Sum-rule bounds on the polarizability of HPCl⁻

HPCl⁻ lies in the yz plane, with z pointing from P to Cl and H on the +y side. It has P–H = 1.45 Å, P–Cl = 2.25 Å and ∠HPCl = 93°. Ĥ is the Coulomb Hamiltonian of 8 electrons (26 more are frozen) in 8 orbitals: 3a″² 12a′² 13a′² 4a″² of Hartree–Fock (RHF) in aug-cc-pVDZ, and the 4 virtual combinations spanning their coupled response to an electric field along z. Its rounded integrals define a finite-basis problem, not the continuum one. Energies are in Eh, with totals counted from E(RHF) = −800.846 Eh. The Fock levels are 3a″ −0.261 (94% on Cl), 12a′ −0.259 (85% on Cl), 13a′ −0.193 (51% on P), 4a″ −0.071 (92% on P), v₁ 0.273, v₂ 0.383, v₃ 0.468 and v₄ 0.491. Percentages are uncertified weights of orbitals on atoms and, below, of vectors in excitations i → a of the RHF determinant (only the largest are listed).

ψ is the lowest of 900 ¹A′ states (in Cs). An excited state n, at ω above it, has strength s = |⟨n|Z|ψ⟩|², where Z sums the electrons' coordinates. Bound α_zz = 2Σs/ω in atomic units, from the sums m_k = Σsωᵏ, which are expectation values in ψ, and a sharp floor under ω. Bounds are rounded outwards. Widths are taken from the printed bounds; other table entries, intermediate steps and diagnostics use unrounded values.

Z takes ψ into 899 excited ¹A′ states, as 23% 12a′ → v₁, 20% 13a′ → v₁ and 19% 4a″ → v₂. The lowest (75% 13a′ → v₁) has ω ≥ Δ = 0.238. Both ψ and Δ come from an untimed diagonalization, and are then verified. The sums are m₀ = 9.88690, m₁ = 3.58306, m₂ = 1.39588 and m₃ = 0.593868. Putting every ω at Δ gives Unsöld's α_zz ≤ 2m₀/Δ = 19.774/0.238 ≈ 83.1. The mean is a₁ = m₁/m₀ = 0.36240, so by convexity α_zz ≥ 19.774/0.36240 ≈ 54.5. With the variance b₁² = m₂/m₀ − a₁² ≈ 0.00985, the worst case is a 2×2 matrix with elements a₁, b₁ and a* that has one level at Δ. That needs a* = 0.238 + 0.00985/(0.36240 − 0.238) ≈ 0.3172, so α_zz ≤ 19.774/(0.36240 − 0.00985/0.3172) ≈ 59.7. From m₃ the true element is a₂ ≈ 0.5414, and 19.774/(0.36240 − 0.00985/0.5414) ≈ 57.44 is a lower bound again. In general the sums through m_2k fix k Lanczos steps, and α_zz = 2m₀/(a₁ − b₁²/(a₂ − b₂²/…)). As the derivatives of 1/ω alternate in sign, this is too low when cut off after a_k (Gauss), and too high when closed by the a* that puts a pole at Δ (Radau):
k | a_k | b_k | a* | α_zz ≥ | ≤ | width/middle
1 | 0.3624 | 0.09923 | 0.3172 | 54.5 | 59.7 | 9.1%
2 | 0.5414 | 0.2659 | 0.5533 | 57.44 | 58.40 | 1.7%
3 | 1.009 | 0.3157 | 0.4566 | 57.90 | 58.06 | 0.28%
4 | 1.265 | 0.6386 | 0.7426 | 57.945 | 57.987 | 0.072%
5 | 1.524 | 0.7748 | 1.006 | 57.959 | 57.974 | 0.026%

The 5 steps take 3 ms. At k = 2, Gauss puts the rounded strengths 8.255 at 0.318 and 1.632 at 0.586, and Radau 2.680 at 0.238, 6.980 at 0.395 and 0.227 at 0.824. The uncertified spectrum's main lines are 1.85 at 0.276 (85% 4a″ → v₂), 3.52 at 0.302 (81% 12a′ → v₁) and 1.75 at 0.451 (46% 3a″ → v₂). Radau's pole at Δ gives 39% of its bound, but the real level only 2.3% of α_zz. The upper side has 45% of the unrounded slack. The oscillator strengths sum to 2m₁ = 7.17, against 8 active electrons.

For comparison, coupled Hartree–Fock with all electrons and all of aug-cc-pVDZ gives α_zz = 69.8 (uncertified). At a frequency ν < 0.238, 2/ω becomes 1/(ω − ν) + 1/(ω + ν). At k = 5, the ν² coefficient of α_zz lies in [570.3, 573.7], and α_zz(ν) in:
ν | k = 1 | k = 2 | k = 5
0.071 | [56.7, 63.6] | [60.2, 61.8] | [61.003, 61.042]
0.14 | [64.1, 79.9] | [70.2, 75.5] | [72.27, 72.55]
0.21 | [82.1, 181.3] | [98.2, 151.6] | [108.6, 116.5]

Changing P–Cl from 2.25 Å, with new orbitals:
P–Cl | Δ | m₀ | a₁ | b₁ | α_zz at k = 1 | at k = 5
2.00 Å | 0.248 | 9.767 | 0.3762 | 0.0959 | [51.9, 56.3] | [55.170, 55.185]
2.60 Å | 0.187 | 10.38 | 0.3102 | 0.108 | [66.9, 77.3] | [72.694, 72.736]
3.00 Å | 0.160 | 10.71 | 0.2594 | 0.122 | [82.5, 101.3] | [95.06, 95.23]
3.60 Å | 0.145 | 9.241 | 0.2829 | 0.157 | [65.3, 89.4] | [85.03, 85.28]

So α_zz is higher at 3.00 Å than at any other value shown.